Raising a lower bound one Pauli string at a time: 6 electrons in 6 orbitals of methoxyamine with its C–O bond stretched to 2.45 Å

Methoxyamine (CH₅NO, SMILES CON), with its C–O bond stretched from 1.41 to 2.45 Å. Bond lengths in Å: O–N 1.43; C–H4 1.09. We keep 6 electrons in 6 localized RHF/def2-SVP orbitals, and freeze the other 20. Filled in the mean field: 1 = σ(O–N), 2 = σ(C–H4), 3 = σ(C–O). Empty: 4 = σ*(C–O), 5 = σ*(O–N), 6 = σ*(C–H4).

We keep only the states in which each of the orbital pairs (1, 5), (2, 6) and (3, 4) holds one up and one down electron. Each electron is then a qubit, which is 0 in the first orbital of its pair and 1 in the second. Qubits 1, 2 and 3 are the pairs' up electrons, and 4, 5 and 6 their down electrons. Leaving out states can only raise the energy, so a lower bound for these qubits is not one for the whole active space. In Pauli strings, with rounded coefficients in millihartree and without its constant or any very small terms, H is defined as the average of this sum and its image under the exchange of qubits 1 ↔ 4, 2 ↔ 5 and 3 ↔ 6:
−119 X1 − 861 Z1 + 56 X2 − 843 Z2 + 145 X3 − 286 Z3 + 2 X1X2 + 2 X1Z2 − 120 X1X3 + 40 X1Z3 + 3 Y1Y3 − 4 Z1X3 + 206 X1X4 + 26 X1Z4 + 16 Z1Z4 + 2 X1X5 + 2 X1Z5 − 147 X1X6 + 49 X1Z6 − 5 Z1X6 + 5 Z1Z6 + 55 X2X3 − 30 X2Z3 − 2 Y2Y3 − 2 Z2X3 + 152 X2X5 + 19 X2Z5 + 16 Z2Z5 + 76 X2X6 − 47 X2Z6 + 4 Z2X6 − 2 Z2Z6 + 173 X3X6 − 138 X3Z6 + 35 Z3Z6

E₀ is the lowest eigenvalue of this H. Its energy is linear in the moments, the expectation values of Pauli strings. As H is real, we can take the state to be real, so that strings with an odd number of Y's have moment zero. We also average the state over the exchange, so that a string and its image have the same moment. Minimizing ⟨H⟩ over all values of the moments that meet a chosen set of necessary conditions is a semidefinite program, and gives a lower bound (the moment or sum-of-squares hierarchy, or bootstrap).

The conditions that we impose are:
- Box bounds: every moment is within ±1.
- The square O†O has ⟨O†O⟩ ≥ 0 for every real combination O of the operators in a chosen basis, so that their moment matrix ⟨A†B⟩ is positive semidefinite. The basis can hold 1 and any string on one or two qubits, times i if it has an odd number of Y's. Products follow from X² = Y² = Z² = 1, XY = iZ, YZ = iX and ZX = iY. A moment enters the program when it first appears in H or in a condition, so a larger basis can bring new unknowns. So we test a candidate on the known part of its matrix, leaving out the operators whose products with it are new moments.

This H is small enough to diagonalize, so we do that first. To make a trial state, we take the main kets of the exact lowest state, and optimize and round their amplitudes. This trial state, which we don't normalize, gives an upper bound. Its kets give the qubits in order, with Z = 1 on 0 and Z = −1 on 1.
ψ = 200|000000⟩ − 62|001001⟩ − 23|100100⟩ + 21|001000⟩ + 21|000001⟩ − 18|010010⟩ + 9|001100⟩ + 9|100001⟩ + 8|101101⟩ − 6|001010⟩ − 6|010001⟩ + 6|011011⟩ + 4|101000⟩ + 4|000101⟩ − 3|101001⟩ + 3|011001⟩ − 3|001101⟩ + 3|001011⟩ + 2|100000⟩ − 2|010000⟩ − 2|011000⟩ + 2|000100⟩ − 2|101100⟩ − 2|000010⟩ − 2|011010⟩ + 2|110110⟩ − 2|100101⟩ − 2|000011⟩ − 2|010011⟩
Its energy is U ≈ −2021.840, and its correlation energy, counted from its first ket, is 102. By the gap we mean U minus the lower bound, and by a gain or loss a rise or fall of the lower bound. We also use E₀ to judge our progress and decide when to stop.

We start with these operators in the basis:
Basis: 1, X1, iY1, Z1, X2, iY2, Z2, X3, iY3, Z3, X4, iY4, Z4, X5, iY5, Z5, X6, iY6, Z6
The bound is then −2042.92.

At each step we look for single operators or small groups that would rule out the current minimizer, and shortlist them, mainly by cheap estimates that use ψ. We try each candidate by solving again, and keep the one that raises the bound most per operator. Those that we show or work through are picked afterwards: the winner, and a sample that favours large gains and violations. Choices are made before rounding, and ties or very near ties are broken arbitrarily. Gains, losses and computed bounds follow from the rounded gaps, so a very small gain or loss shows as zero. Moments, matrix entries, weights and other diagnostics are each rounded from unrounded values, so they can disagree in the last digits, or show as zero when small. Numbers are computed in floating point unless they are called proved. Proved bounds are rounded outwards, and the windows between them come from the printed numbers, as do percentages. By the minimizer we mean the optimal moments, taken near their analytic centre if they aren't unique.

In tables, O combines the new operators, and perhaps some already in the basis, so that its square has a negative average at the minimizer.

Step 1. The gap is 21.08. We try 30 candidates, and show 10.
add | O | ⟨O†O⟩ | in ψ | gain
iY1Z4 | iY1 + 0.5 X1 − 0.5 iY1Z4 + 0.3 X4 | −0.058 | 0.011 | 2.78
Z1Z4 | Z1 + Z4 − Z1Z4 − 1 | −0.28 | 0.21 | 1.28
Z1Z6 | Z1 + Z6 − Z1Z6 − 1 | −0.68 | 0.055 | 0.83
Z3Z4 | Z3 + Z4 − Z3Z4 − 1 | −0.68 | 0.055 | 0.83
X3X6 | Z3 + Z6 − X3X6 − 1.8 | −1.3 | 0.46 | 16.00
iX3Y6 | Z3 + Z6 + iX3Y6 − 1.1 | −1.5 | 0.37 | 15.99
X3Z6 | X3 + 0.9 iY3 − 0.9 iY6 − 0.9 X3Z6 | −1.2 | 0.29 | 15.68
iY3X6 | Z3 + Z6 + iY3X6 − 1.1 | −1.5 | 0.37 | 15.99
iY3Z6 | iY3 + 0.9 X3 + 0.9 X6 − 0.9 iY3Z6 | −1.2 | 0.29 | 10.55
Z3X6 | X6 − 0.9 iY3 + 0.9 iY6 − 0.9 Z3X6 | −1.2 | 0.29 | 15.68
We keep X3X6.

The dual solution is a certificate: it writes ⟨H⟩ as the bound plus nonnegative terms, such as weighted squares. A term's slack is its value in ψ, so the slacks add up to the gap and show where the bound, or ψ, falls short. In a tight certificate, an operator's square can therefore have a large weight only if the operator nearly annihilates ψ. A certificate's split into squares isn't unique, so squares that we quote in different places can come from different splits.

Step 2. The gap is 5.08. We try 29 candidates, and show 7.
Terms with most slack, taking at most one from each block: the square of X1 + X4 + 0.74 iY1 − 1.79 + … with weight 17 has 2.1.
The off-diagonal moments that lower the minimizer's energy most, relative to ψ, are ⟨X1X4⟩ = −0.239 (−0.223 in ψ; coefficient 206 in ⟨H⟩, counting every term with this moment), ⟨X1X6⟩ = 0.082 (0.066 in ψ; coefficient −147 in ⟨H⟩), ⟨X2X5⟩ = −0.187 (−0.177 in ψ; coefficient 152 in ⟨H⟩) and ⟨X3X6⟩ = −0.537 (−0.529 in ψ; coefficient 173 in ⟨H⟩).
The minimizer has ⟨Z2Z5⟩ = 0.918 (1.00 in ψ), ⟨Z2⟩ = 0.979, ⟨X2X5⟩ = −0.19 and ⟨Y2Y5⟩ = 0.19. For O = iY5 + 0.5 X5 − 0.5 iZ2Y5 + 0.2 X2,
⟨O†O⟩ = 1.54 − 2⟨Z2⟩ + 0.5⟨Z2Z5⟩ + 0.2⟨X2X5⟩ − 0.2⟨Y2Y5⟩ = 1.540 − 1.958 + 0.459 − 0.038 − 0.038 = −0.035, against 0.0033 in ψ.
Adding iZ2Y5 would bring in 4 new moments. It gains 1.18.
Other candidates:
add | O | ⟨O†O⟩ | in ψ | gain
iX1Y4 | Z1 + Z4 + 0.5 iX1Y4 − 1.8 | −0.22 | 0.041 | 2.03
X1Z4, iY1Z4 | X1 + iY1 − X1Z4 − iY1Z4 + 0.4 X4 | −0.51 | 0.008 | 2.24
iY1X4 | Z1 + Z4 + 0.5 iY1X4 − 1.8 | −0.22 | 0.041 | 2.03
iY1Z4 | iY1 + 0.5 X1 − 0.5 iY1Z4 + 0.3 X4 | −0.054 | 0.011 | 2.12
iZ1Y4 | iY4 + 0.5 X4 − 0.5 iZ1Y4 + 0.3 X1 | −0.054 | 0.011 | 2.12
X2Z5, iY2Z5 | X2 + iY2 − X2Z5 − iY2Z5 + 0.4 X5 | −0.30 | 0.004 | 1.18
We keep iY1Z4. The new certificate has iY1Z4 in the square of X4 + 0.93 iY4 − 0.29 iY1Z4 − 0.19 + …, with weight 314.

Step 3. The gap is 2.960. We try 30 candidates, and show 7.
Terms with most slack: the square of Z2 + Z5 + 0.93 X4 − 2.6 + … with weight 7.5 has 1.1.
(a) The minimizer has ⟨Z2Z5⟩ = 0.918 (1.00 in ψ), ⟨Z2⟩ = 0.979, ⟨X2X5⟩ = −0.19 and ⟨Y2Y5⟩ = 0.19. For O = iY2 + 0.5 X2 − 0.5 iY2Z5 + 0.2 X5,
⟨O†O⟩ = 1.54 − 2⟨Z2⟩ + 0.5⟨Z2Z5⟩ + 0.2⟨X2X5⟩ − 0.2⟨Y2Y5⟩ = 1.540 − 1.958 + 0.459 − 0.038 − 0.038 = −0.035, against 0.0033 in ψ.
Adding iY2Z5 would bring in 5 new moments. It gains 1.170.
(b) The minimizer has ⟨Z1X3X6⟩ = −0.68 (−0.52 in ψ; coefficient 0 in ⟨H⟩) and ⟨Z3⟩ = 0.801. For O = Z1 − 0.8 Z1Z6 + 0.6 X3X6,
⟨O†O⟩ = 2 − 1.6⟨Z3⟩ + 1.2⟨Z1X3X6⟩ = 2.000 − 1.282 − 0.816 = −0.098, against 0.10 in ψ.
Adding Z1Z6 would bring in 9 new moments. It gains 0.273.
Gains from other candidates: X1Z6 and iY1Z6 → 0.522; iX2Y5 → 1.055; iY2X5 → 1.055; Z3Z4 → 0.280; X3Z6 → 0.539.
We keep iY2Z5.

Step 4. The gap is 1.790. We try 29 candidates, and show 9.
Terms with most slack: the square of X3X6 − 0.73 Z3 − 0.7 Z6 + 1.86 + … with weight 13 has 0.71.
Off the diagonal, the energy is lowered most by ⟨X1X6⟩ = 0.078 (0.066 in ψ; coefficient −147 in ⟨H⟩), ⟨X3X6⟩ = −0.538 (−0.529 in ψ; coefficient 173 in ⟨H⟩), ⟨X2X6⟩ = −0.051 (−0.046 in ψ; coefficient 76 in ⟨H⟩) and ⟨X3⟩ = 0.1256 (0.1274 in ψ; coefficient 145 in ⟨H⟩).
The minimizer has ⟨Z1Z3⟩ = 0.67 (0.78 in ψ), ⟨Z1⟩ = 0.97 and ⟨Z3⟩ = 0.80. For O = X4 + iY4 − X4Z6 − iY4Z6,
⟨O†O⟩ = 4 − 4⟨Z1⟩ − 4⟨Z3⟩ + 4⟨Z1Z3⟩ = 4.00 − 3.88 − 3.20 + 2.68 = −0.40, against 0.032 in ψ.
Adding X4Z6 and iY4Z6 would bring in 14 new moments. They gain 0.457, and separately they gain 0.180 and 0.341.
Other candidates:
add | O | ⟨O†O⟩ | in ψ | gain
X1Z3, iY1Z3 | X1 + iY1 − X1Z3 − iY1Z3 | −0.38 | 0.032 | 0.442
Z1X6 | X3 + 0.7 iY3 + 0.6 Z1X6 − 0.2 Z6 | −0.14 | 0.049 | 0.303
Z1Z6 | Z1 + Z6 − Z1Z6 − 1 | −0.44 | 0.055 | 0.283
iX3Y6 | X3X6 + 0.7 iX3Y6 + 0.6 Z4 + 0.2 iY3 | −0.14 | 0.049 | 0.913
X3Z6 | X3 + 0.7 iY3 − 0.7 iY6 − 0.56 X3Z6 − 0.1 Z3 − 0.1 X3X6 | −0.012 | 0.015 | 0.622
iY3X6 | X3X6 + 0.7 iY3X6 + 0.6 Z1 + 0.2 iY6 | −0.14 | 0.049 | 0.913
Z3X6 | X6 − 0.7 iY3 + 0.7 iY6 − 0.56 Z3X6 − 0.1 Z6 − 0.1 X3X6 | −0.012 | 0.015 | 0.623
Z3Z6 | Z3Z6 + 0.9 X3X6 − 0.7 Z3 − 0.7 Z6 + 0.6 | −0.045 | 0.019 | 0.470
We keep iX3Y6.

Step 5. The gap is 0.877. We try 29 candidates, and show 7.
Terms with most slack: the square of X4 + 0.87 iY4 − 0.6 X3 − 0.57 X5 + … with weight 189 has 0.44.
The minimizer has ⟨Z3Z6⟩ = 0.95501 (0.949 in ψ), ⟨Y3Y6⟩ = 0.57910 (0.5763 in ψ; coefficient 0 in ⟨H⟩) and ⟨X3X6⟩ = −0.53376. For O = Z3 − Z6 + iX3Y6 − iY3X6,
⟨O†O⟩ = 4 − 4⟨Z3Z6⟩ − 4⟨Y3Y6⟩ − 4⟨X3X6⟩ = 4.00000 − 3.82004 − 2.31640 + 2.13504 = −0.00140, against 0.014 in ψ.
Adding iY3X6 would bring in the new moments ⟨Y1Y3Z4X6⟩ and ⟨Y2Y3Z5X6⟩. It gains 0.004.
Other candidates:
add | O | ⟨O†O⟩ | in ψ | gain
X1Z4 | iY1 + X1Z4 + 0.86 X1 + 0.85 iY1Z4 + 0.2 iY6 − 0.07 | −0.0077 | 0.0054 | 0.074
Z1X4 | X1 + 0.76 iY1 + 0.26 iY1Z4 + 0.17 Z1X4 + 0.1 iY6 − 0.04 | −0.00036 | 0.0021 | 0.076
iX2Y5 | Z2 − 0.75 Z6 + 0.6 X3X6 − 0.3 X6 − 0.2 X3 + 0.2 iX2Y5 | −0.010 | 0.020 | 0.005
iY2X5 | Z5 − 0.75 Z3 + 0.6 X3X6 − 0.3 X3 − 0.2 X6 + 0.2 iY2X5 | −0.010 | 0.020 | 0.005
iY3X4 | Z1 − Z4 + 0.53 Z6 − 0.5 Z3 + 0.14 iY3X4 − 0.13 X3 | −0.0021 | 0.026 | 0.078
Z3X6 | (no short one found with round coefficients and a sizeable violation) | – | – | 0.179
We keep Z3X6.

Step 6. The gap is 0.698. We try 29 candidates, and show 8.
add | O | ⟨O†O⟩ | in ψ | gain
iX1Y4 | Z1 − 0.7 Z3 + 0.6 X3X6 − 0.3 X3 + 0.23 iX1Y4 − 0.2 X6 | −0.0093 | 0.022 | 0.042
X1Z4 | iY1 + X1Z4 + 0.8 X1 + 0.8 iY1Z4 + 0.16 iY6 − 0.1 | −0.0065 | 0.0043 | 0.073
iY1X4 | Z4 − 0.7 Z6 + 0.6 X3X6 − 0.3 X6 + 0.23 iY1X4 − 0.2 X3 | −0.0093 | 0.022 | 0.042
Z1X4 | iY4 + 0.6 X4 + 0.4 Z1X4 + 0.13 X1 + 0.1 iY3 − 0.04 | −0.00085 | 0.0022 | 0.072
iY1X6 | Z1 − Z4 + 0.53 Z6 − 0.5 Z3 − 0.13 X3 − 0.12 iY1X6 | −0.0030 | 0.028 | 0.111
iX3Y4 | Z1 − Z4 − 0.53 Z3 + 0.5 Z6 + 0.13 X6 + 0.12 iX3Y4 | −0.0030 | 0.028 | 0.070
iY3X4 | Z4 − 0.96 Z1 + 0.56 Z3 + 0.3 iX3Y6 − 0.14 iY3X4 − 0.5 | −0.0040 | 0.017 | 0.086
Z3Z6 | Z3 − Z3Z6 + 0.6 Z6 − 0.5 X3X6 + 0.5 iX3Y6 − 0.6 | −0.0012 | 0.0073 | 0.052
We keep iY1X6.

Step 7. The gap is 0.587. We try 30 candidates, and show 6.
Terms with most slack: the square of X4 + 0.89 iY4 − 0.76 X5 − 0.71 iY5 + … with weight 233 has 0.33.
add | O | ⟨O†O⟩ | in ψ | gain
iX1Y3, Y1Y3 | Z1 − Z4 − 0.38 iX1Y3 + 0.32 Y1Y3 − 0.06 iY1X6 − 0.03 iY1Z4 | −0.0021 | 0.0044 | 0.089
iZ1Y3 | X1 + iY1Z4 + 0.46 iZ1Y3 + 0.4 X3 + 0.2 Z3X6 − 0.13 Z4 | −0.0045 | 0.0068 | 0.061
iX1Y4 | Z1 − 0.7 Z6 + 0.6 X3X6 − 0.3 X6 − 0.2 X3 + 0.2 iX1Y4 | −0.013 | 0.015 | 0.046
X1Z4 | iY1 + X1Z4 + 0.8 X1 + 0.8 iY1Z4 + 0.16 iY6 − 0.07 | −0.0062 | 0.0033 | 0.065
iY1X4 | Z4 − 0.7 Z3 + 0.6 X3X6 − 0.3 X3 − 0.2 X6 + 0.2 iY1X4 | −0.013 | 0.015 | 0.044
iY3Z4 | X1 + iY1Z4 + 0.5 iY3Z4 + 0.4 X3 + 0.2 Z3X6 − 0.15 Z1 | −0.0059 | 0.0044 | 0.065
We keep X1Z4. To see why X1Z4 and iY1 go together, note that X1Z4|000000⟩ = −iY1|000000⟩. So this ket of ψ is annihilated by X1Z4 + iY1. Its square averages to 0.019 in ψ, against 1.0 for X1Z4 alone. The new certificate has X1Z4 in the square of iY4 + 0.98 X4 + 0.89 X1Z4 + 0.75 iY1 + …, with weight 12.

With 7 operators added, the bound is −2022.362 and the gap is 0.522. We stop here, because little is left to gain in this way.

Putting every allowed operator into the basis would leave a gap of 0.361.

To see which of the first 6 choices still matter, we take each out of the final basis in turn:
operators | gain when added | loss if removed now
X3X6 | 16.00 | 0.308
iY1Z4 | 2.12 | 0.191
iY2Z5 | 1.170 | 1.178
iX3Y6 | 0.913 | 0.363
Z3X6 | 0.179 | 0.166
iY1X6 | 0.111 | 0.103

The sum-of-squares certificate for the conditions that we chose, rounded to rational numbers and verified in exact arithmetic, proves E₀ ≥ −2022.362. These are some of its main squares:
weight | operator | slack
415 | X5 + 0.95 iY5 + 0.18 X2 + 0.15 iY2 + … | 0.16
412 | X4 + 0.91 iY4 + 0.26 iY1 − 0.23 iY1Z4 + … | 0.22
76 | X3 + 0.95 iY3 − 0.66 Z6 + 0.72 + … | 0.07
10 | iY1 + 0.72 X1 + 0.59 iY6 + 0.54 X1Z4 + … | 0.02
8.1 | X2 + 0.84 iY2 + 0.2 X6 + 0.17 iY2Z5 + … | 0.01
7.6 | iY1Z4 + 0.92 X1Z4 − 0.29 X3X6 − 0.28 iX3Y6 + … | 0.02
Note that X5|000000⟩ = −iY5|000000⟩. So this ket of ψ is annihilated by X5 + iY5. Its square averages to 0.037 in ψ, against 1.0 for X5 alone.
Note that X4|000000⟩ = −iY4|000000⟩. So this ket of ψ is annihilated by X4 + iY4. Its square averages to 0.062 in ψ, against 1.0 for X4 alone.
Note that X3|000000⟩ = −iY3|000000⟩. So this ket of ψ is annihilated by X3 + iY3. Its square averages to 0.40 in ψ, against 1.0 for X3 alone.

With the trial state, we have proved −2022.362 ≤ E₀ ≤ −2021.840, a window of 0.522, or 0.51% of ψ's correlation energy. Our earlier diagonalization gave E₀ ≈ −2022.201, so the lower bound is off by 0.161 and the upper by 0.361.